An electron in a plane with charges 1 and −2 at a separation of 1.5: a lower bound from the local energy, built term by term

An electron moves in the xz plane around two fixed point charges on the z axis: A, of charge 1, at z = −0.75, and B, of charge −2, at z = 0.75. Its distances are a from A and b from B. E is the ground-state energy. In atomic units, without the constant Coulomb energy between A and B,
  H = −∇²/2 + V, with V = 2/b − 1/a.
A large variational calculation gives E ≈ −0.67576 (computed), and the continuum starts at 0. The task is to prove a lower bound without a basis set.

The configurations are |a − b| ≤ 1.5 ≤ a + b. Let c = (a² + b² − 2.25)/(2ab), the cosine of the angle between the directions to A and B. The lowest state is unique and has no nodes, so it is a function of a and b. With Δ = ∇²,
  |∇a|² = 1, |∇b|² = 1, ∇a·∇b = c, Δa = 1/a, Δb = 1/b.

The local energy of φ = exp(−S) is
  W = Hφ/φ = V + ΔS/2 − |∇S|²/2.
For any state ψ of this form, integration by parts gives ⟨ψ|H − W|ψ⟩ = ∫|∇ψ − ψ∇φ/φ|²/2 ≥ 0, so E ≥ inf W (Barta's inequality). Here S must be finite inside the region. It may have cusps, but no kink across a line, which would add a delta function to W. W is concave in the coefficients of S, so optimizing them is a convex problem with one constraint for each configuration, and only a few constraints are active. Adding a multiple of f to S changes W at the rate Δf/2 − ∇S·∇f. It can raise the best bound by at most its coefficient times the sum of these rates, weighted by the active constraints' Lagrange multipliers. Limits are for ε → 0⁺. Where W diverges, the constraint is that its leading coefficient is not negative, and the rates are those of that coefficient. The rates use the printed coefficients. Multipliers and optimized values are only computed. The multipliers add up to 1, apart from those where W diverges, and negligible ones are left out. “Proved” means that W ≥ the bound, with its denominators cleared, was verified rigorously for all configurations by Bernstein subdivision. Proved bounds are rounded down, and the gaps and their percentages come from the bounds and E as printed.

Start with S = αa + βb, for which
  W = (α − 2)/(2a) + (β + 4)/(2b) − α²/2 − β²/2 − αβc.
With β = −0.35 and α = 2.02, E ≥ −1.41 is proved, which leaves a gap of 0.73 to the computed E.
At the optimum, the active constraints are:
  (1) a = 1/ε, b = 1/ε + 1.5 (far away, on the axis, on the side of A): W → −α²/2 − αβ − β²/2, multiplier 0.62
  (2) a = 0.0985, b = 1.4015 (between A and B, on the side of A): multiplier 0.38
Constraint (2) lies on a = 0.75 + 0.5ℓ, b = 0.75 − 0.5ℓ for some ℓ, where
  W = −(α − β)²/2 + 2(α − 2)/(3 + 2ℓ) + 2(β + 4)/(3 − 2ℓ).

Each new term comes from a scan of simple ones, with constants sized from the variational wave function. Every candidate in turn is added, with all the coefficients roughly optimized, and one is picked by how much of the gap it closes, with a penalty for a long Δf. The other candidates shown are sampled afterwards, favouring those that gain, but leaving out any that beat it or nearly tie. Pairs of the candidates shown are tried too, though some may be skipped. A pair is kept only if it looks clearly better than those tried that include the term picked and have no tiny coefficient. The search also tries dropping a term that it added earlier, or changing any constant in it. These tries are reported only when they are adopted.

Round 1. About 60 candidates are tried for a term γf, including these:
  f = ln(0.5 + b), Δf = 2/(b(1 + 2b)²).
  f = a/(2 + b), Δf = 1/(a(2 + b)) − a/(b(2 + b)²) − 2c/(2 + b)² + 2a/(2 + b)³.
  f = ln(1 + a² + b²), Δf = 17/(1 + a² + b²)².
  f = ab/(a + b), Δf = −(9ab − 2a⁴ − 2a³b − 2ab³ − 2b⁴)/(2ab(a + b)³).
  f = (a − b)⁵, Δf = 5(a − b)⁴/a − 5(a − b)⁴/b + 40(1 − c)(a − b)³.
  f = ab/(3 + ab), Δf = 3(9 − 8a² − 8b²)(ab − 3)/(4ab(3 + ab)³).
With all the coefficients optimized again:
  f | rates at (1), (2) | weighted sum | best γ | bound
  ln(0.5 + b) | 0, 1.3 | 0.49 | 1.3 | −0.90
  a/(2 + b) | 0, 0.86 | 0.33 | 2.3 | −0.72
  ln(1 + a² + b²) | 0, 3.0 | 1.1 | 0.41 | −0.96
  ab/(a + b) | −0.84, 1.7 | 0.13 | 1.1 | −1.29
  (a − b)⁵ | 0, −89 | −34 | −0.0016 | −1.36
  ab/(3 + ab) | 0, 0.77 | 0.29 | 1.0 | −1.12
Keep a/(2 + b), so that S = αa + βb + γa/(2 + b).
With γ = 2.3, β = −0.15 and α = 1.35, E ≥ −0.722 is proved, which leaves a gap of 0.046.
At the optimum, the active constraints are:
  (1) a = 0.25, b = 1.54 (on the side of A): multiplier 0.96
  (2) a = 1/ε + 1.5, b = 1/ε (far away, on the axis, on the side of B): W → −α²/2 − αβ − β²/2, multiplier 0.04

Round 2. About 60 candidates are tried for a term δf, including these:
  f = ln(0.5 + b).
  f = ln(10 + a² + b²), Δf = 89/(10 + a² + b²)².
  f = (a − b)⁶, Δf = 6(a − b)⁵/a − 6(a − b)⁵/b + 60(1 − c)(a − b)⁴.
  f = 1/(a + b), Δf = −1/(a(a + b)²) − 1/(b(a + b)²) + 4(1 + c)/(a + b)³.
  f = ln(2.5 − a + b), Δf = −1/(a(2.5 − a + b)) + 1/(b(2.5 − a + b)) + 2(c − 1)/(2.5 − a + b)².
  f = (a − b)²/(2 + (a − b)²), Δf = (18 − 43a² + 86ab − 43b² + 8a⁴ − 32a³b + 48a²b² − 32ab³ + 8b⁴)/(ab(2 + a² − 2ab + b²)³).
With all the coefficients optimized again:
  f | rates at (1), (2) | weighted sum | best δ | bound
  ln(0.5 + b) | −0.099, 0 | −0.095 | −0.16 | −0.707
  ln(10 + a² + b²) | 0.14, 0 | 0.13 | 0.32 | −0.693
  (a − b)⁶ | 63, 0 | 60 | 0.00024 | −0.711
  1/(a + b) | 0.40, 0 | 0.38 | 0.084 | −0.704
  ln(2.5 − a + b) | −0.054, 0 | −0.052 | −0.54 | −0.695
  (a − b)²/(2 + (a − b)²) | −0.19, 0 | −0.18 | −0.083 | −0.707
Keep ln(10 + a² + b²), so that S = αa + βb + γa/(2 + b) + δ ln(10 + a² + b²).
With δ = 0.32, γ = 2.6, β = −0.239 and α = 1.2572, E ≥ −0.6933 is proved, which leaves a gap of 0.018.
At the optimum, the active constraints are:
  (1) a = 0.56, b = 1.72 (on the side of A): multiplier 0.85
  (2) a = 0.415, b = 1.085 (between A and B, on the side of A): multiplier 0.15
  (3) a = ε, b = 1.5 + ε (at A): εW → α/2 + γ/7 − 1, multiplier 2

Round 3. About 55 candidates are tried for a term ηf, including these:
  f = ln(1 + a² + b²).
  f = a²/(0.5 + a²), Δf = −8(2a² − 1)/(1 + 2a²)³.
  f = ln(3 + a² + b²), Δf = 33/(3 + a² + b²)².
  f = ln(0.2 + a), Δf = 5/(a(1 + 5a)²).
  f = a²/(0.2 + a²), Δf = −20(5a² − 1)/(1 + 5a²)³.
With all the coefficients optimized again:
  f | rates at (1), (2), (3) | weighted sum | best η | bound
  ln(1 + a² + b²) | −0.65, 2.9, 0 | −0.12 | −0.011 | −0.6919
  a²/(0.5 + a²) | −1.2, −1.1, 0 | −1.2 | −0.0061 | −0.6868
  ln(3 + a² + b²) | −0.34, 1.6, 0 | −0.049 | −0.044 | −0.6913
  ln(0.2 + a) | −2.1, −3.3, 2.5 | 2.7 | 0.0024 | −0.6887
  a²/(0.2 + a²) | −1.9, −2.7, 0 | −2.0 | −0.0024 | −0.6882
Keep a²/(0.5 + a²), so that S = αa + βb + γa/(2 + b) + δ ln(10 + a² + b²) + ηa²/(0.5 + a²).
With η = −0.006, δ = 0.36, γ = 2.615, β = −0.2477 and α = 1.253, E ≥ −0.6872 is proved, which leaves a gap of 0.011.

So far, S = 1.253a − 0.2477b + 2.615a/(2 + b) + 0.36 ln(10 + a² + b²) − 0.006a²/(0.5 + a²)
gives E ≥ −0.6872. The gap is 1.6% of the first one, and 1.7% of the binding energy. Optimized, all the terms give −0.6868, and leaving out one that was added earlier would give:
  without a/(2 + b): −1.18
  without ln(10 + a² + b²): −0.718

The search went further. Those steps are left out, as each gained little or was not proved, but they did lead to a better bound. The best one proved is E ≥ −0.6843, which leaves a gap of 0.0085, and comes from
  S = 1.2301a − 0.2684b + 2.78a/(2 + b) + 0.4 ln(10 + a² + b²) − 0.011a²/(0.5 + a²) + 0.007 ln(0.5 + (a − b)²) − 0.025a/(a + b).